Onsager's lower bound for the neptunium atom

The neptunium atom has 93 electrons and a fixed nucleus, with H = Σᵢ(−½∇ᵢ² − 93/rᵢ) + W (continuum, nonrelativistic, atomic units), where W sums 1/rᵢⱼ over 4278 pairs. Bound its lowest energy E by replacing W with a one-electron potential.

Bounds are rounded outwards (lower ones down, upper ones up). Gaps and percentages come from the printed numbers.

The Hartree–Fock determinant [Rn] 5f⁶ 7s ⁸F gives E ≤ −26331. Its repulsion, 9849, is a spherical Hartree energy of 10289 less X = 440 for exchange and self-interaction. Dropping W leaves hydrogenic shells with 2, 8, 18, 32 and 33 electrons, so E ≥ −93²(2/2 + 8/8 + 18/18 + 32/32 + 33/50) ≥ −40305.

Smear each electron into a unit cloud ∝ exp(−|x − xᵢ|²/s²). By Newton's theorem two clouds repel by at most 1/rᵢⱼ, and the 93 clouds minus any screening charge σ have positive Coulomb energy, a square that we drop. If σ is a sum of Gaussians with charges q and radii a,

W ≥ Σᵢu(rᵢ) − D,  u(r) = Σq erf(r/√(a² + s²))/r − 1/(√(2π)s),  D = ΣΣqq′/√(π(a² + a′²)).

The electrons are now independent, so E is at least the sum of the 93 lowest levels of −½∇² − 93/r + u, less D. One Gaussian, with q = 69.7, a = 0.22 and s = 0.059, makes u = 69.7 erf(r/√0.051881)/r − 1/(0.059√(2π)) and D = 69.7²/(0.22√(2π)) ≤ 8809.54. Sturm counts bound the levels from below, per electron: 1s² −3986.75, 2s² −753.00, 2p⁶ −750.09, 3s² −189.18, 3p⁶ −183.85, 3d¹⁰ −172.53, 4s² −55.01, 4p⁶ −50.64, 4d¹⁰ −41.32, 5s² −29.85, 5p⁶ −28.16, 4f¹⁴ −26.56, 5d¹⁰ −24.84, 6s² −20.50, 5f¹³ −19.71, so E ≥ −19159.99 − 8809.54 ≥ −27970.

Mean radii run from 0.016 to 6.0, so let each electron take, at each r, the allowed s that makes u largest. Each row refits the parameters (the first four rows start from the later ones), and its gap is measured from −26331.

Gaussians in σ | total charge | allowed widths | E ≥ | gap | gap/X | seconds
1 | 69.7 | 0.059 | −27970 | 1639 | 3.73 | 0.6
6 | 92.13 | 0.045 | −27312 | 981 | 2.23 | 1
5 | 91.7 | 0.027, 0.099 | −26955 | 624 | 1.42 | 1
6 | 91.6 | 0.021, 0.056, 0.18 | −26862 | 531 | 1.21 | 1
1 | 67.5 | all | −27672 | 1341 | 3.05 | 0.4
2 | 81.3 | all | −26899 | 568 | 1.29 | 0.5
3 | 89 | all | −26784 | 453 | 1.03 | 1
4 | 91 | all | −26762 | 431 | 0.980 | 2
5 | 92.6 | all | −26760 | 429 | 0.975 | 3
6 | 93 | all | −26758 | 427 | 0.970 | 3

Of the first row's gap, more Gaussians alone remove 40%, free widths alone 18%, and both 74%.

With the single width 0.045, (q, a) = (4.7, 0.051), (0.63, 0.074), (14.9, 0.099), (34.2, 0.26), (26, 0.69), (11.7, 2) gives D ≤ 9689.42 and, per electron, the lower bounds 1s² −3901.02, 2s² −695.70, 2p⁶ −685.29, 3s² −178.18, 3p⁶ −169.36, 3d¹⁰ −149.30, 4s² −50.27, 4p⁶ −45.76, 4d¹⁰ −36.42, 4f¹⁴ −22.73, 5s² −17.52, 5p⁶ −15.74, 5d¹⁰ −12.45, 6s² −10.06, 6p⁶ −9.57, 7s² −8.98, 7p⁵ −8.94, so E ≥ −17622.40 − 9689.42 ≥ −27312.

The last row's (q, a) = (1.6, 0.015), (5.2, 0.042), (13.5, 0.1), (31.6, 0.25), (26.4, 0.62), (14.7, 1.5) gives D ≤ 10293.44 (the unrounded sum of self-energies near 68.1, 257, 727, 1593, 448, 57.5 and cross terms near 211, 241, 228, 76.9, 17.7, 730, 731, 249, 57.5, 1788, 640, 149, 1408, 345, 270). At a few radii, with one term for each Gaussian and the smeared electron's self-energy last, adding the terms as rounded:

r | best s | u(r) | screened charge 93 − ru
0.01 | 0.011 | 88 + 133 + 151 + 142 + 48 + 11 − 36 = 537 | 87.6
0.03 | 0.017 | 50 + 113 + 146 + 142 + 48 + 11 − 23 = 487 | 78.4
0.1 | 0.036 | 16.0 + 51.5 + 110.3 + 134.1 + 47.6 + 11.0 − 11.1 = 359.4 | 57.1
0.3 | 0.084 | 5.3 + 17.3 + 44.9 + 94.0 + 44.2 + 10.9 − 4.7 = 211.9 | 29.4
1 | 0.30 | 1.60 + 5.20 + 13.50 + 31.59 + 25.34 + 9.48 − 1.33 = 85.38 | 7.6
3 | 1.1 | 0.53 + 1.73 + 4.50 + 10.53 + 8.79 + 4.79 − 0.36 = 30.51 | 1.5
10 | 4.2 | 0.160 + 0.520 + 1.349 + 3.158 + 2.638 + 1.468 − 0.095 = 9.198 | 1.0

Its lowest levels, beside those of the bare nucleus:

subshell | electrons | −93²/2n² | level ≥ | running sum
1s | 2 | −4325 | −3803.29 | −7606.58
2s | 2 | −1081 | −665.27 | −8937.12
2p | 6 | −1081 | −645.66 | −12811.08
3s | 2 | −481 | −169.27 | −13149.62
3p | 6 | −481 | −159.29 | −14105.36
3d | 10 | −481 | −140.17 | −15507.06
4s | 2 | −270 | −43.13 | −15593.32
4p | 6 | −270 | −38.41 | −15823.78
4d | 10 | −270 | −29.45 | −16118.28
4f | 14 | −270 | −16.95 | −16355.58
5s | 2 | −173 | −9.12 | −16373.82
5p | 6 | −173 | −7.25 | −16417.32
5d | 10 | −173 | −3.93 | −16456.62
6s | 2 | −120 | −1.16 | −16458.94
6p | 6 | −120 | −0.66 | −16462.90
5f | 7 | −173 | −0.19 | −16464.23

So E ≥ −16464.23 − 10293.44 ≥ −26758, and the gap of 427 is 1.6% of the upper bound's size and 4.3% of the repulsion. Compared with the determinant, the lowest filling has 1 more in 5f, with 1 fewer in 7s. Deleting each Gaussian in turn, without refitting, costs 70, 371, 1224, 2574, 673 and 73.

Evaluating each step in the determinant splits the gap (uncertified):

source | first row | last row
smearing | 647 | 184
square: clouds about their spherical mean | 364 | 238
square: that mean minus σ | 492 | 2
the rest: orbital relaxation, mesh and rounding | 136 | 3

The hole energy, u minus the potential of σ, stands in for exchange. Per electron:

orbital | ⟨r⟩ | s there | exchange | hole energy | ratio
1s | 0.016 | 0.013 | −32.8 | −50.3 | 1.5
2s | 0.068 | 0.028 | −13.7 | −23.9 | 1.7
2p | 0.057 | 0.025 | −13.7 | −26.4 | 1.9
3s | 0.17 | 0.053 | −7.09 | −12.8 | 1.8
3p | 0.16 | 0.051 | −6.96 | −13.5 | 1.9
3d | 0.14 | 0.046 | −6.82 | −14.3 | 2.1
4s | 0.36 | 0.10 | −3.85 | −6.97 | 1.8
4p | 0.36 | 0.10 | −3.70 | −7.06 | 1.9
4d | 0.35 | 0.097 | −3.43 | −7.07 | 2.1
4f | 0.34 | 0.094 | −3.00 | −6.96 | 2.3
5s | 0.74 | 0.22 | −1.74 | −3.35 | 1.9
5p | 0.78 | 0.23 | −1.59 | −3.24 | 2.0
5d | 0.87 | 0.26 | −1.26 | −2.89 | 2.3
5f | 1.3 | 0.41 | −0.779 | −1.88 | 2.4
6s | 1.8 | 0.60 | −0.567 | −1.24 | 2.2
6p | 2.0 | 0.68 | −0.438 | −1.06 | 2.4
7s | 6.0 | 2.5 | −0.0895 | −0.244 | 2.7

Summed over the determinant's electrons, hole energies overshoot exchange by 35, 97, 125, 118, 36, 5.1 and 0.15 in shells n = 1, 2, 3, 4, 5, 6 and 7. The Thomas–Fermi energy −0.768745 × 93^(7/3) = −30124 is provably too low, and with Scott's term 93²/2 it becomes −25800, which is provably too high. The gap is 3285 times the 7s orbital's binding energy, 0.130, far too coarse for ionization energies.